Delsarte–Yudin bounds for 45 particles on the sphere S⁵ with the attractive–repulsive power law r³ − 5r

N = 45 classical particles lie on the unit sphere in ℝ⁶, and r is the chord between two. The energy E sums r³ − 5r over all 990 pairs, and E₀ is its minimum. Particles may coincide.

Bounds are rounded outwards (lower ones down, upper ones up). Gaps and the slack on the trial come from the printed bounds.

Write r³ − 5r as f(t), with t = x·y = 1 − r²/2. The zonal polynomials of S⁵ are P₁ = t, P₂ = (6t² − 1)/5, P₃ = (8t³ − 3t)/5, P₄ = (80t⁴ − 48t² + 3)/35, P₅ = (24t⁵ − 20t³ + 3t)/7, … By the addition theorem, each structure factor S_k = 1 + (2/45) Σ_pairs P_k(t) is a sum of squares. For h = Σ c_k P_k,
E = 1012.5 c₀ − 22.5 h(1) + Σ_pairs (f − h) + 22.5 Σ_(k≥1) c_k S_k,
so E₀ ≥ 1012.5 c₀ − 22.5 h(1) if h ≤ f and c₁, c₂, … ≥ 0. Numerically f = −3.89 − 0.405 P₁ + 1.89 P₂ + 0.619 P₃ + 0.343 P₄ + 0.225 P₅ + 0.161 P₆ + … The negative P₁ term rules out h = f.

Linear programs find h, and interval arithmetic proves h ≤ f. The dual optimum (uncertified) gives a particle w partners at each contact point t, and its first negative S_k shows the least degree worth trying next.
degree | t (w) with w ≥ 0.01 | f(t) | lower bound | next S_k ≤ −0.002 (k ≤ 14) | seconds
1 | 0.167 (44) | −4.303 | −4261 | S₂ = −6.3 | 0.01
2 | 0.384 (44) | −4.182 | −4141 | S₃ = −5.1 | 0.02
3 | 0.054 (26.5), 0.605 (17.5) | −4.275, −3.742 | −4021.8 | S₅ = −0.076 | 0.03
5 | 0.06 (26.8), 0.611 (17.2) | −4.278, −3.724 | −4021.8 | S₆ = −0.70 | 0.05
7 | 0.007 (23), 0.498 (15.8), 0.704 (5.2) | −4.247, −4.004, −3.392 | −4018.5 | – | 0.04

The best of 300 descents has, numerically, 17 kinds of site, with t from −0.469 to 0.728. Its S_k start 11, 0.49, 0.31, 0.34, 0.015, 0.43. Its verified energy gives −4018.5 ≤ E₀ ≤ −3983.3. Random positions average −3849.3, so the correlation energy (the amount that the upper bound saves) is 134.0. Relative to the correlation energy, the gap is 207% at degree 1, 118% at 2, 29% at 3, 29% at 5 and 26% at 7.

A short certificate is exactly
h = −4.012 + 1.16 P₂ + 1.1 P₃,
with h ≤ f proved on 12 subintervals. It has h(1) = −1.752 against f(1) = 0, so E₀ ≥ −4022.8. Its slack on the trial is 39.5. From unrounded values, the S_k supply 51.9% of that, including S₂ (32.4%) and S₃ (19.5%). The table shares out the rest, assigning the trial's pairs to the nearest local minimum of f − h.
t | P₂, P₃ | f | h | pairs | share of slack
0.05 | −0.197, −0.03 | −4.273 | −4.273 | 592 | 43.5%
0.603 | 0.236, −0.011 | −3.748 | −3.750 | 398 | 4.6%

The same h gives E₀ ≥ −2.006N² + 0.876N for every N.
N | lower | upper
43 | −3671.5 | −3635.6
44 | −3845.1 | −3807.4
45 | −4022.8 | −3983.3
46 | −4204.4 | −4163.0
47 | −4390.1 | −4346.8